Is there a complete gap above band 2 of a rectangular lattice with plane group pg?

An atom in the infinite continuum has H = −∇² + V with

V = −0.8 cos x − sin x cos y − 0.4 sin 2x sin y.

The coordinates are the phases bᵢ·r of the cell's reciprocal basis, so ∇² = ∂x² + 2∂y², with energies in units of ħ²b₁²/2m. Reciprocal vectors G = (h, j) have integer entries, and |G|² = h² + 2j². Bound Δ = min E₃(k) − max E₂(k), over the whole Brillouin zone of the primitive cell.

Bounds are rounded outwards (lower ones down, upper ones up), and squared distances are rounded up. Percentages and bounds on Δ come from the printed numbers, unless marked “before rounding” or “by slope”.

Term by term V ≥ −(0.8×1 + 1×1 + 0.4×1) = −2.2, and subdividing the cell proves V ≥ v = −1.38. Treated as separate oscillators (uncertified), the wells give Δ ≈ 1.6.

well at (in units of π) | per primitive cell | V | curvatures κ | quanta √(2κ) | lowest level
(0.26, 0.16) | 2 | −1.38 | 1.26, 2.35 | 1.59, 2.17 | 0.50

Symmetry and time reversal leave 1/4 of the zone, a quadrilateral with corners Γ = (0, 0), X = (1/2, 0), Y = (0, 1/2) and S = (1/2, 1/2), where |k|² ≤ 3/4. Plane waves up to a cutoff give upper bounds. On the rest H(k) ≥ d(G) = (|G| − |k|max)² − 1.38. If every d exceeds 1.8, subtracting Σ V|G⟩⟨G|V/(d − 1.8) over them (Schur) gives a lower matrix, whose levels below 1.8 are lower bounds at every k. Where a coarse search puts the edges, the two matrices give:

G² up to | waves | least d | E₂ at Γ | E₃ at (1/2, 2/5)
4 | 11 | (√6 − 0.866)² − 1.38 ≈ 1.1 | ≤ 0.711, no lower bound | ≤ 0.981, no lower bound
11 | 27 | (√12 − 0.866)² − 1.38 ≈ 5.4 | [0.6899, 0.6920] | [0.9281, 0.9314]
22 | 51 | (√24 − 0.866)² − 1.38 ≈ 14.9 | [0.691323, 0.691331] | [0.929602, 0.929633]

With 51 waves, the symmetry points and corners show that Δ ≤ 1.046 − 0.691 = 0.355:

k | levels for V = 0 | lower bands, roughly | E₂ | E₃
Γ | 0, 1 (×2) | −0.33 | [0.691, 0.692] | [1.146, 1.147]
X | 1/4 (×2), 9/4 (×6) | −0.29 | [0.400, 0.401] | [1.690, 1.691]
Y | 1/2 (×2), 3/2 (×4) | 0.13 | [0.125, 0.126] | [1.367, 1.368]
S | 3/4 (×4) | 0.16 | [0.159, 0.160] | [1.045, 1.046]

In between, use that H(k) − |k|² is affine in k. Cut the domain into six cells and freeze the two lowest states of each centre. Their top Ritz value is at least E₂ and convex in k, so the corners prove E₂ ≤ 0.819:

corners | top Ritz value there
Γ, (0, 1/4), (1/4, 1/4) | 0.819, 0.658, 0.576
Γ, (1/4, 0), (1/4, 1/4) | 0.790, 0.546, 0.591
(0, 1/4), Y, (1/4, 1/4) | 0.609, 0.210, 0.623
(1/4, 0), X, (1/4, 1/4) | 0.529, 0.424, 0.606
(1/4, 1/4), Y, S | 0.635, 0.235, 0.277
(1/4, 1/4), X, S | 0.537, 0.594, 0.544

For E₃, cut the domain afresh, and in each cell add to the lower matrix a large multiple of the projector on the centre's two lowest states. That has rank two, so the least eigenvalue μ is still at most E₃. For any point c, μ − |k − c|² is concave in k, so its least value at the corners bounds the whole cell. With rounded entries this gives E₃ ≥ 0.887:

corners | μ there | c | squared distance to c | least difference
Γ, Y, (1/4, 1/4) | 1.126, 1.130, 1.002 | (0.13, 0.25) | 0.142, 0.142, 0.015 | 0.984
Γ, X, (1/4, 1/4) | 1.018, 1.676, 0.964 | (0.16, 0.16) | 0.077, 0.167, 0.025 | 0.939
(1/4, 1/4), Y, (1/4, 1/2) | 0.895, 1.321, 1.144 | (1/4, 1/4) | 0, 0.188, 0.125 | 0.895
(1/4, 1/4), (1/4, 1/2), S | 0.934, 1.126, 0.972 | (0.35, 0.35) | 0.030, 0.055, 0.068 | 0.904
(1/4, 1/4), X, (1/2, 1/4) | 0.974, 1.666, 0.994 | (0.34, 0.25) | 0.009, 0.151, 0.026 | 0.965
(1/4, 1/4), (1/2, 1/4), S | 1.011, 0.953, 0.897 | (0.49, 0.43) | 0.123, 0.065, 0.010 | 0.887

Conversely, E₂ ≥ 0.691323 at Γ and E₃ ≤ 0.914402 at about (0.500, 0.355), found by the bisection below, so Δ ≤ 0.223079. The slack is the distance to that, as a share of its size. Now bisect the worst cell repeatedly, each half keeping its parent's bound if that is better. Here the corner values and distances aren't rounded. For comparison, the last column uses only that √(E + 1.38) has slope at most 1 in k, with at least as many cells.

cells | max E₂ ≤ | min E₃ ≥ | Δ ≥ | slack | time | Δ ≥, by slope
2 + 2 | 1.243 | 0.492 | −0.751 | 437% | 10 ms | −2.336
6 + 6 | 0.819 | 0.888 | 0.069 | 69% | 43 ms | −1.179
24 + 24 | 0.6924 | 0.9130 | 0.2206 | 1.1% | 0.2 s | −0.370
100 + 100 | 0.691331 | 0.914370 | 0.223039 | 0.018% | 0.8 s | 0.037

So 0.223039 ≤ Δ ≤ 0.223079, and the gap is complete. Before rounding, the cutoff's uncertainty in the two levels behind the upper bound makes up nearly all of this interval. Discarding the cells whose bounds rule them out puts the maximum within 0.0086 of Γ and the minimum within 0.026 of (0.5, 0.355), up to symmetry, so the gap is indirect. The symmetry points and corners alone overestimate Δ by at least 1.045 − 0.692 − 0.2231 = 0.1299. The oscillator estimate is about 7.2 times the gap.

The same proof at other depths gives:

V scaled by | max E₂ | min E₃ | Δ
0.25 | [1.038, 1.039] | [0.808, 0.809] | [−0.231, −0.229]
0.5 | [0.934, 0.935] | [0.856, 0.857] | [−0.079, −0.077]
0.75 | [0.819, 0.821] | [0.892, 0.893] | [0.071, 0.074]
1 | [0.691323, 0.691331] | [0.914370, 0.914402] | [0.223039, 0.223079]

The gap opens between 0.5 and 0.75 times this depth.